The ground-state spin of Mn₆Cu₃ as a sawtooth chain of 4 triangles

Sites 1, 2, 4, 6, 8, 9 are Mn²⁺ (s = 5/2); sites 3, 5, 7 are Cu²⁺ (s = 1/2). H = Σ J Sᵢ·Sⱼ over 12 bonds (model values, cm⁻¹):
J = 30 on 1–3, 7–9
J = 10 on 2–3, 3–4, 3–5, 4–5, 5–6, 5–7, 6–7, 7–8
J = 1 on 1–2, 8–9
Without diagonalizing, which total spin from 1/2 to 33/2 has the least energy E(S)? M is the total Sᶻ.

Bounds are rounded outwards (lower ones down, upper ones up) unless marked “about”. Differences and the percentage come from the printed bounds.

Lieb–Mattis fails on the loop 1–2–3–1, with its 3 antiferromagnetic bonds. A best collinear state turns 3, 5, 7 down and frustrates 1–2, 3–5, 5–7, 8–9, for an energy −167.5 + 2×17.5 = −132.5 and |M| = 27/2.

S(A) sums the spins on the sites A, and a ⊗ b → c gives the sizes of two spins and of their sum. In a coupled state Sᵢ acts as gᵢS(A) (projection theorem), with g = 1 at first. Joining A to B adds the energy K times the product S(A)·S(B), where K = Σ J gᵢgⱼ over the bonds between them:
  Align S(1,2) to 5: g = 1/2, inner bonds 1×6.25 = 6.25.
  Align S(4,6) to 5: g = 1/2.
  Align S(8,9) to 5: g = 1/2, inner bonds 1×6.25 = 6.25.
  S₇ with S(8,9), 1/2 ⊗ 5 → 9/2: product (24.75 − 0.75 − 30)/2 = −3, K = 10×(1/2) + 30×(1/2) = 20, energy −60; g scales by (0.75 − 3)/24.75 = −1/11 and 12/11.
  S(1,2) with S₃, 5 ⊗ 1/2 → 9/2: product (24.75 − 30 − 0.75)/2 = −3, K = 30×(1/2) + 10×(1/2) = 20, energy −60; g scales by (30 − 3)/24.75 = 12/11 and −1/11.
  S(4,6) with S₅, 5 ⊗ 1/2 → 9/2: product (24.75 − 30 − 0.75)/2 = −3, K = 2×10×(1/2) = 10, energy −30; g scales by (30 − 3)/24.75 = 12/11 and −1/11.
  S(4,5,6) with S(7,8,9), 9/2 ⊗ 9/2 → 9: product (90 − 24.75 − 24.75)/2 = 20.25, K = 10×(−1/11)×(−1/11) + 10×(−1/11)×(6/11) = −50/121, energy −2025/242; g scales by 1/2 and 1/2.
  S(1,2,3) with S(4…9), 9/2 ⊗ 9 → 27/2: product (195.75 − 24.75 − 90)/2 = 40.5, K = 10×(−1/11)×(3/11) + 10×(−1/11)×(−1/22) = −25/121, energy −2025/242.
So min E ≤ 2×6.25 − 2×60 − 30 − 2×2025/242 < −154.23, with S = 27/2. A matrix-product state certifies E(27/2) ≤ −161.06. Any sector with a lower bound above that is out.

Split H − 55M into solvable pieces, whose minima add up to a lower bound. M′ is a piece's own M:
  9 S₃·S(1,2) − 49.5M′ is least at 1/2 ⊗ 5 → 9/2: 9×(−3) − 49.5×(9/2) = −249.75; likewise S₇·S(8,9)
  10 S₃·S(1,4) is least at 1/2 ⊗ 5 → 9/2: 10×(−3) = −30; likewise S₇·S(6,9)
  10 S₃·S(1,5) is least at 1/2 ⊗ 3 → 5/2: 10×(−2) = −20; likewise S₇·S(5,9)
  10 S₅·S(4,6) − 55M′ is least at 1/2 ⊗ 5 → 9/2: 10×(−3) − 55×(9/2) = −277.5
  0.5 S(1,2,3)² − 5.5M′ is least at spin 9/2: 0.5×24.75 − 5.5×(9/2) = −12.375; likewise S(7,8,9)²
Bonds in several pieces get their full J: 2×10 + 9 + 1 = 30 on 1–3; 9 + 1 = 10 on 2–3 (and bonds equivalent by symmetry). The pieces' fields total 49.5 + 5.5 = 55 on 1, 2, 3, 7, 8, 9; 55 on 4, 5, 6. Subtract the squares' s(s+1) terms, 18.25. The sum is −2×249.75 − 2×30 − 2×20 − 277.5 − 2×12.375 − 18.25 = −920, so at M = S, E(S) ≥ −920 + 55S. That reaches −161.06 at S ≈ 13.80, and excludes S ≥ 29/2.

A moment bound minimizes ⟨H⟩ requiring only ⟨O†O⟩ ≥ 0 for spin polynomials O of a given degree (at degree 3, scalars and vectors on connected sites), and that S² acts as S(S+1) in the moments used. Optimality adds two facts about a sector's lowest state: ⟨[H, Sᵢ·Sⱼ×Sₖ]⟩ = 0, and ⟨[O, [H, O]]⟩ ≥ 0 for O = Σ c Sᵢ·Sⱼ. Certified bounds on E(S) (costs are for S = 27/2), with a dash where one wasn't run:
S | multiplets | degree 1 (20 moments, <0.1 s) ≥ | degree 2 (311, 0.2 s) ≥ | + optimality (311, 0.5 s) ≥ | + degree 3 (765, 0.9 s) ≥ | trial ≤
1/2 | 1642 | −257.68 | −151.41 | – | – | –
3/2 | 3056 | −259.48 | −152.46 | – | – | –
5/2 | 4074 | −261.10 | −153.42 | – | – | –
7/2 | 4608 | −262.60 | −154.34 | – | – | –
9/2 | 4650 | −264.02 | −155.18 | – | – | –
11/2 | 4272 | −265.36 | −155.98 | – | – | –
13/2 | 3611 | −266.62 | −156.74 | – | – | –
15/2 | 2824 | −267.82 | −157.46 | – | – | –
17/2 | 2043 | −268.97 | −158.14 | – | – | –
19/2 | 1360 | −270.05 | −158.79 | – | – | –
21/2 | 827 | −271.09 | −159.41 | – | – | –
23/2 | 456 | −272.08 | −160.00 | – | – | –
25/2 | 225 | −273.02 | −160.56 | −160.54 | −160.46 | −160.43
27/2 | 96 | −273.92 | −161.10 | −161.09 | −161.07 | −161.06
29/2 | 33 | −274.78 | −114.68 | −114.66 | −114.64 | −114.63
The spins not listed are already excluded.

Degree 1 removes none; degree 2 removes S = 1/2 to 25/2. E(27/2) is enclosed to 0.01 cm⁻¹ (0.0062% of 161.06). So the ground state has S = 27/2, as the collinear state suggests. The lowest level of another spin lies between −160.46 + 161.06 = 0.6 and −160.43 + 161.07 = 0.64 cm⁻¹ higher. In H − hM, no higher spin crosses before h = −114.64 + 161.06 = 46.42 cm⁻¹, about 50 T at g = 2 (0.9337 cm⁻¹ per tesla).

Uncertified mean ⟨Sᶻᵢ⟩ at M = S = 27/2 in the last relaxation (trial state in brackets): 2.42 (2.42) on {1,9}, 2.49 (2.49) on {2,8}, −0.41 (−0.41) on {3,7}, 2.44 (2.44) on {4,6}, −0.40 (−0.40) on {5}. Over all sites they add up to M, apart from rounding.